Band bottom of an orthorhombic array of quantum dots with space group Pmma

A particle in the infinite continuum has H = −∇²/(4π²) + V. The cell is spanned by perpendicular vectors of lengths 1, 1.25 and 1.5. With centres in fractional coordinates, V = −0.6 in balls of radius 0.25 centred at (1/4, 1/4, 1/4), (1/4, 3/4, 1/4), (3/4, 1/4, 3/4) and (3/4, 3/4, 3/4); V = −0.6 in balls of radius 0.19 centred at (0, 0, 0) and (1/2, 0, 0); and V = 0 elsewhere. Bound its least energy E₀.

Bounds are rounded outwards (lower ones down, upper ones up), and each term in a sum's upper bound is rounded up. Percentage widths come from the printed numbers.

The balls fill f = 4×(4π/3)×0.25³/1.875 ≈ 0.1396263 and 2×(4π/3)×0.19³/1.875 ≈ 0.0306463 of the cell. So ⟨V⟩ ≈ −0.102164, its variance is σ² ≈ 0.05086, and −0.6 ≤ E₀ ≤ −0.1021. Wave vectors are listed in the reciprocal basis, so exp(2πi G·r) is periodic for integers G = (h, j, l), and |G|² = h² + 0.64j² + (4/9)l². The ground state is periodic, and every wave but the constant has kinetic energy t = |G|² ≥ 4/9. Temple's bound fails, since 4/9 − 0.6 doesn't exceed ⟨V⟩. Capping all those t at 4/9 lowers H to 4/9 + V minus 4/9 times the projector on the constant. So E is a lower bound if 4/9 + V − E is positive, with harmonic mean at least 4/9. At E = −0.3047 that mean is 1/(0.1396263/(4/9 − 0.2953) + 0.0306463/(4/9 − 0.2953) + 0.8297274/(4/9 + 0.3047)) ≈ 0.44460.

The Fourier coefficients are V(G) = Σ V f F S, where F = 3(sin x − x cos x)/x³ at x = 2π|G| × radius, and S is the mean of exp(−2πi G·r) over the centres. Let w sum |V(G)|² over a set of equivalent G, so that by Parseval the w total σ². Among the first shells, it vanishes for (1, 0, 0), (1, 1, 0) and (1, 1, 1). Off the constant, H ≥ t − 0.6, so by the Schur complement any E below −7/45 with Σ w/(t − 0.6 − E) ≤ ⟨V⟩ − E is a lower bound. Try E = −0.1727, with F and w calculated from unrounded values:

G | count | t | x | F | S | w | w/(t − 0.4273) ≤
(0, 0, 1) | 2 | 4/9 | 1.05, 0.80 | 0.895, 0.938 | 0, 1 | 0.000595 | 0.03471
(0, 1, 0) | 2 | 0.64 | 1.26, 0.96 | 0.851, 0.912 | 0, 1 | 0.000562 | 0.00265
(0, 1, 1) | 4 | 244/225 | 1.64, 1.24 | 0.757, 0.854 | 0, 1 | 0.000986 | 0.00151
(1, 0, 1) | 4 | 13/9 | 1.89, 1.43 | 0.686, 0.809 | −1, 0 | 0.013215 | 0.01300
(0, 0, 2) | 2 | 16/9 | 2.09, 1.59 | 0.625, 0.769 | −1, 1 | 0.002920 | 0.00217

The remaining 0.03258, or 64% of σ², has t ≥ 544/225 and adds at most 0.01637. The total, 0.07041, is under ⟨V⟩ − E ≥ 0.07053, so E₀ ≥ −0.1727, which beats −0.3047.

Now keep all waves below t = Λ, and write [g] for a function's matrix in them. Schur's bound subtracts ([V²] − [V]²)/(Λ − 0.6 − E) from [V]. Capping the kinetic energy at Λ replaces [V] by [1/(Λ + V − E)]⁻¹ − Λ + E, since a positive g is at least [1/g]⁻¹. Either way, E is a lower bound if t plus that matrix has no eigenvalue below E.

waves | Λ | Ritz (upper) | Schur | capped | width/(⟨V⟩ − E₀) | time
1 | 4/9 | −0.10 | −0.36 | −0.31 | 977% | 3 ms
15 | 1.64 | −0.114 | −0.153 | −0.147 | 154% | 4 ms
51 | 3.56 | −0.118 | −0.131 | −0.130 | 56% | 7 ms
151 | 7.20 | −0.1230 | −0.1257 | −0.1256 | 12% | 35 ms
405 | 13.8 | −0.1234 | −0.1245 | −0.1245 | 5.1% | 0.2 s
961 | 25.3 | −0.12366 | −0.12406 | −0.12406 | 1.9% | 1.9 s

So −0.12406 ≤ E₀ ≤ −0.12366. The table's percentages take ⟨V⟩ − E₀ as 0.021496. From 151 waves on, the width falls about as Λ^−1.5. The Ritz state has kinetic energy 0.024, and 20% and 4.4% of its weight in the two sets of balls, which fill 14% and 3.1%.

Second-order perturbation theory has Σw/t ≈ 0.00134 + 0.00088 + 0.00091 + 0.00915 + 0.00164, plus at most 0.01348. Its energy, in [−0.1296, −0.1160], isn't placed on either side of E₀ by these bounds.

At other strengths:

V scaled by | ⟨V⟩ | capped, one wave | E₀ from 405 waves
−1 | 0.1022 | 0.0454 | [0.08510, 0.08573]
0.25 | −0.0255 | −0.0346 | [−0.02681, −0.02675]
1 | −0.1022 | −0.3047 | [−0.1245, −0.1234]
4 | −0.4087 | −2.0444 | [−0.869, −0.845]